Is there a bond in the 5gπ state of BH⁵⁺?

An electron in ℝ³ has H = −½Δ − 5/r_A − 1/r_B in atomic units, with A and B fixed R apart. In ξ = (r_A+r_B)/R and η = (r_B−r_A)/R, the level that becomes 5g in the united atom, 5gπ, has axial angular momentum m = 1, no node in ξ and 3 nodes in η. With its energy E(R), does W = E + 5/R have a well, or dip under its limit at infinite R?

Bounds are rounded outwards (lower ones down, upper ones up), with distances after "good to" rounded up. The percentage and the limit on t come from the printed numbers, and are rounded down.

2pπ, 3dπ, 4fπ and 5gπ never cross, so at large R they end at −25/8 (n = 2 on A), −25/18 (n = 3 on A), −25/32 (n = 4 on A) and −1/2 (n = 5 on A), 5gπ with parabolic numbers n₁ = 0, n₂ = 3. There W ≈ −1/2 + 4/R − 9/(2R²) − 15/R³ (uncertified), which repels at long range through the charges 1 and 4 of the fragments.

With E = −2p²/R², 2r_Ar_B(H−E) is the sum of X = −∂(ξ²−1)∂ + 1/(ξ²−1) + p²(ξ²−1) − 6Rξ on ξ > 1 and Y = −∂(1−η²)∂ + 1/(1−η²) + p²(1−η²) − 4Rη on |η| < 1. X's lowest eigenvalue α and Y's fourth β grow with p and cancel at the level, so 5gπ lies above a trial energy exactly when α + β > 0 there. On Laguerre and Legendre series, X and Y are diagonal plus a sum of squares. Dropping the squares beyond a cut gives exact floors under α and β, and zeroing the coefficients beyond it gives ceilings. At R = 11.3, cuts at N Laguerre and L Legendre terms give:
N | L | W ≥ | W ≤ | above −1/2?
2 | 5 | −1.549 | −0.092 | undecided
2 | 7 | −0.528 | −0.151 | undecided
2 | 9 | −0.251 | −0.187 | yes
2 | 11 | −0.211 | −0.197 | yes
3 | 13 | −0.200 | −0.198 | yes

By the virial theorem the product RE falls as R grows, with slope −⟨−½Δ⟩. So a floor under E at R keeps W ≥ −1/2 inwards as far as (RE + 5)/(−1/2). From R = 80:
E(80) ≥ −0.514, so RW ≥ 80×(−0.514) + 5 = −36.12, good to 72.3.
E(72.3) ≥ −0.515, so RW ≥ 72.3×(−0.515) + 5 = −32.2345, good to 64.5.
E(64.5) ≥ −0.517, so RW ≥ 64.5×(−0.517) + 5 = −28.3465, good to 56.7.
E(56.7) ≥ −0.52, so RW ≥ 56.7×(−0.52) + 5 = −24.484, good to 49.
E(49) ≥ −0.523, so RW ≥ 49×(−0.523) + 5 = −20.627, good to 41.3.
E(41.3) ≥ −0.528, so RW ≥ 41.3×(−0.528) + 5 = −16.8064, good to 33.7.
E(33.7) ≥ −0.535, so RW ≥ 33.7×(−0.535) + 5 = −13.0295, good to 26.1.
E(26.1) ≥ −0.546, so RW ≥ 26.1×(−0.546) + 5 = −9.2506, good to 18.6.
E(18.6) ≥ −0.57, so RW ≥ 18.6×(−0.57) + 5 = −5.602, good to 11.3.
E(11.3) ≥ −0.642, so RW ≥ 11.3×(−0.642) + 5 = −2.2546, good to 4.6.
E(4.6) ≥ −0.779, so RW ≥ 4.6×(−0.779) + 5 = 1.4166, which isn't negative.
These 11 steps (0.2 s) prove W ≥ −1/2 for all R ≤ 80. They exclude neither a well above −1/2 nor one beyond 80. The 4/R alone would allow steps of 4/(1/2) ≈ 8; the first is 7.7, and the shortest but the last 6.7.

At R = 11.3, E ≤ −0.6414 lies at least 0.141 under −1/2, which is at least 31.8% of the repulsion 5/11.3. Multiplying both charges by t and dividing R by t multiplies E by t² and the repulsion by t³, so 5gπ would dip under its limit for t < 0.318.